The transverse-field Ising model on an 8-site fragment of the triangular lattice, at Γ = 2

With Pauli matrices on 8 sites, H = C − Γ Σ Xᵢ and C = Σ J ZᵢZⱼ over 9 bonds:
J = 1 on 1–2, 1–5, 2–3, 2–5, 3–6, 4–7, 4–8, 6–7, 7–8
Bound the lowest energy E₀.

Bounds are rounded outwards (lower ones down, upper ones up), and the values g(b) are rounded down before they are summed. Errors come from the printed bounds.

C is least, −5, in 18 configurations, such as {1,3,5,7} down, which frustrates 1–5, 4–8. So −5 − 8×2 = −21 ≤ E₀ ≤ −16, the energy with every X = 1. Give each site half of its bonds' energy, of size at most ½Σ|J|. Xᵢ anticommutes with that, so E₀ ≥ −6×√(2² + 1²) − 2×√(2² + 1.5²) ≥ −18.417.

No off-diagonal element is positive, so E₀ ≥ min Hψ/ψ over configurations, for any ψ > 0 (Barta). Take ψ = r^(C/2) with r = 0.8. If flipping site i raises C by 2bᵢ, then Hψ/ψ = Σ g(bᵢ) with g(b) = −b/2 − 2×0.8ᵇ, which is at least −2.524 at b = 3, −2.28 at 2, −2.1 at 1, −2 at 0, −2 at −1, −2.125 at −2, −2.407 at −3. The worst configuration at each value of C:
C | configurations | down spins of the worst | Hψ/ψ
−5 | 18 | {1,3,5,7} | 2g(3) + 2g(2) + 4g(0) ≥ −17.608
−3 | 54 | {1,3,4,5} | g(3) + 2g(2) + 4g(0) + g(−1) ≥ −17.084
−1 | 66 | {2,6} | g(3) + 2g(2) + 2g(0) + g(−1) + 2g(−2) ≥ −17.334
1 | 54 | {1,3,5} | g(3) + g(2) + 3g(0) + 2g(−2) + g(−3) ≥ −17.461
3 | 38 | {2} | g(3) + 3g(0) + 3g(−2) + g(−3) ≥ −17.306
5 | 18 | {1} | g(2) + g(0) + g(−1) + 4g(−2) + g(−3) ≥ −17.187
7 | 6 | {1,2,3,5} | 2g(0) + 4g(−2) + 2g(−3) ≥ −17.314
9 | 2 | {} | 6g(−2) + 2g(−3) ≥ −17.564
So Barta's bound is E₀ ≥ −17.608.

The eigenvector certifies −16.96902 ≤ E₀ ≤ −16.96901. It has mean X ≈ 0.95, and weight ≈ 0.20 on the 18 minima of C. Optimized Barta and Rayleigh bounds, with sizes counted after symmetry, and errors from that upper end relative to the 0.96901 that it gains below −16:
  log ψ ∝ C (1 parameter): −17.601 (65%) and −16.956 (1.3%)
  a weight per bond (4 parameters): −17.341 (38%) and −16.9607 (0.86%)
  + ZᵢZⱼ at distance 2 (6 parameters): −17.063 (9.7%) and −16.96860 (0.042%)
  + all ZᵢZⱼ (10 parameters): −17.007 (3.9%) and −16.96895 (<0.01%)
  + any function of each bᵢ (11 parameters): −16.984 (1.5%) and −16.96899 (<0.01%)
Minimizing ⟨H⟩ subject only to ⟨O†O⟩ ≥ 0 needs no enumeration. It gives −17.003 (3.5%; 33 moments) with O spanned by 1 and single Paulis, −17.003 (3.5%; 58 moments) with bond ZZ too and −16.96904 (<0.01%; 255 moments, 0.2 s) with all bond strings.

The two simple lower bounds at other fields, each retuned, with wC shared out among the sites and the rest bounded by C's minimum:
Γ | w | anticommutation ≥ | r | Barta ≥ | E₀ ≤
0.25 | 0.15 | −6.68 | 0.43 | −6.14 | −5.81
1 | 0.6 | −11.69 | 0.677 | −10.54 | −9.73
3 | 1 | −25.69 | 0.856 | −25.16 | −24.67
10 | 1 | −80.53 | 0.952 | −80.39 | −80.21